Cutting the anion of thieno[3,2-b]thiophene into fragments: lower bounds in the Hubbard model

The neutral parent is C₆H₄S₂, with the SMILES c1cc2sccc2s1. Its eight heavy atoms, numbered in that order, have one π orbital each, and the nine bonds are 1–2–…–8, 1–8 and 3–7. The Hamiltonian is H = −t Σ hᵢⱼ + Σ εᵢnᵢ + U Σ nᵢ↑nᵢ↓, where hᵢⱼ = Σσ (c†ᵢσ cⱼσ + h.c.) hops along a bond. Here t = 1 and U = 4, so energies are in units of t. The site energy εᵢ is −3 on sulfurs 4 and 8, and 0 elsewhere.

We bound E₀, the lowest energy of this finite lattice model with 11 π electrons, using interacting pieces of at most six atoms.

Bounds are rounded outwards (lower ones down, upper ones up). Gaps and percentages come from the printed numbers.

From above, the best determinant found gives −4.269 and a Lanczos vector of spin 1/2 over 1568 determinants gives E₀ ≤ −5.101, with a hopping energy of −7.37. For a lower bound, put xᵢ = nᵢ − 1 and qᵢ = xᵢ²/2. Since Σxᵢ = 3, the on-site terms equal 4Σqᵢ − 3x₄ − 3x₈, and any multiple μ(Σxᵢ − 3) can be subtracted. If H is cut into pieces, E₀ is at least the sum of their lowest eigenvalues, each taken over all electron numbers N and spins S (Anderson's bound).

Start with the pentagons. Each term is shared equally among those of the two pieces that contain it. Here μ = 1.8, which leaves a constant of 5.4. Like pieces share a row.

piece | how many | N, S | energy ≥
−(h₁₂ + h₁₈ + h₂₃ + h₇₈) − 0.5h₃₇ + 4(q₁ + q₂ + q₈) + 2(q₃ + q₇) − 1.8(x₁ + x₂) − 0.9(x₃ + x₇) − 4.8x₈ | 2 | 7, 1/2 | −5.442

So E₀ ≥ 5.4 − 2×5.442 = −5.484. The pieces' ground states disagree: ⟨q₃⟩ is 0.148 in {3, 4, 5, 6, 7} but 0.208 in {1, 2, 3, 7, 8} (the symmetry-averaged trial state has 0.179). Moving a little of a term to the piece where it contributes the higher energy raises the sum.

The next table tunes the shares, then adds a free-electron piece that spans the whole graph (its minimum is −Σ|one-electron levels|), and then lets overlapping pieces trade terms Sᵢ·Sⱼ, xᵢxⱼ and longer hops that cancel in the sum. Each entry has its own tuned μ.

pieces | how many | atoms in each | equal | tuned | free piece | trades | gap/hopping energy | seconds
bonds | 9 | 2 | −8.101 | −7.445 | −6.522 | −6.522 | 19% | 1.2
stars (an atom and its neighbours) | 8 | 3–4 | −7.166 | −6.283 | −6.045 | −5.613 | 6.9% | 1.6
connected triples | 12 | 3 | −7.552 | −6.525 | −6.173 | −5.727 | 8.5% | 2.6
pentagons | 2 | 5 | −5.458 | −5.420 | −5.420 | −5.419 | 4.3% | 1.2
connected sets of four | 18 | 4 | −6.747 | −5.887 | −5.858 | −5.440 | 4.6% | 6.3
bonds with all their neighbours | 9 | 4–6 | −6.385 | −5.618 | −5.618 | −5.295 | 2.6% | 13

For the bonds with all their neighbours, the three steps remove 60%, 0% and 25% of the equal shares' gap.

Here is a whole certificate on the pentagons, with the shares from the column “tuned” rounded. Here μ = 1.8, which leaves a constant of 5.4. Copies are images under the symmetry (1↔5, 2↔6, 3↔7, 4↔8). A piece's slack is its mean in the symmetry-averaged trial state less its bound.

piece | copies | N, S | energy ≥ | slack
−(h₁₂ + h₁₈ + h₂₃ + h₇₈) − 0.5h₃₇ + 4(q₁ + q₂ + q₈) + 2.8q₃ + 1.2q₇ − 1.8(x₁ + x₂) − 1.1x₃ − 0.7x₇ − 4.8x₈ | 2 | 6, 0 | −5.419 | 0.168

So E₀ ≥ 5.4 − 2×5.419 = −5.438. The best entry in the table of all the cuts gives −5.295 ≤ E₀ ≤ −5.101.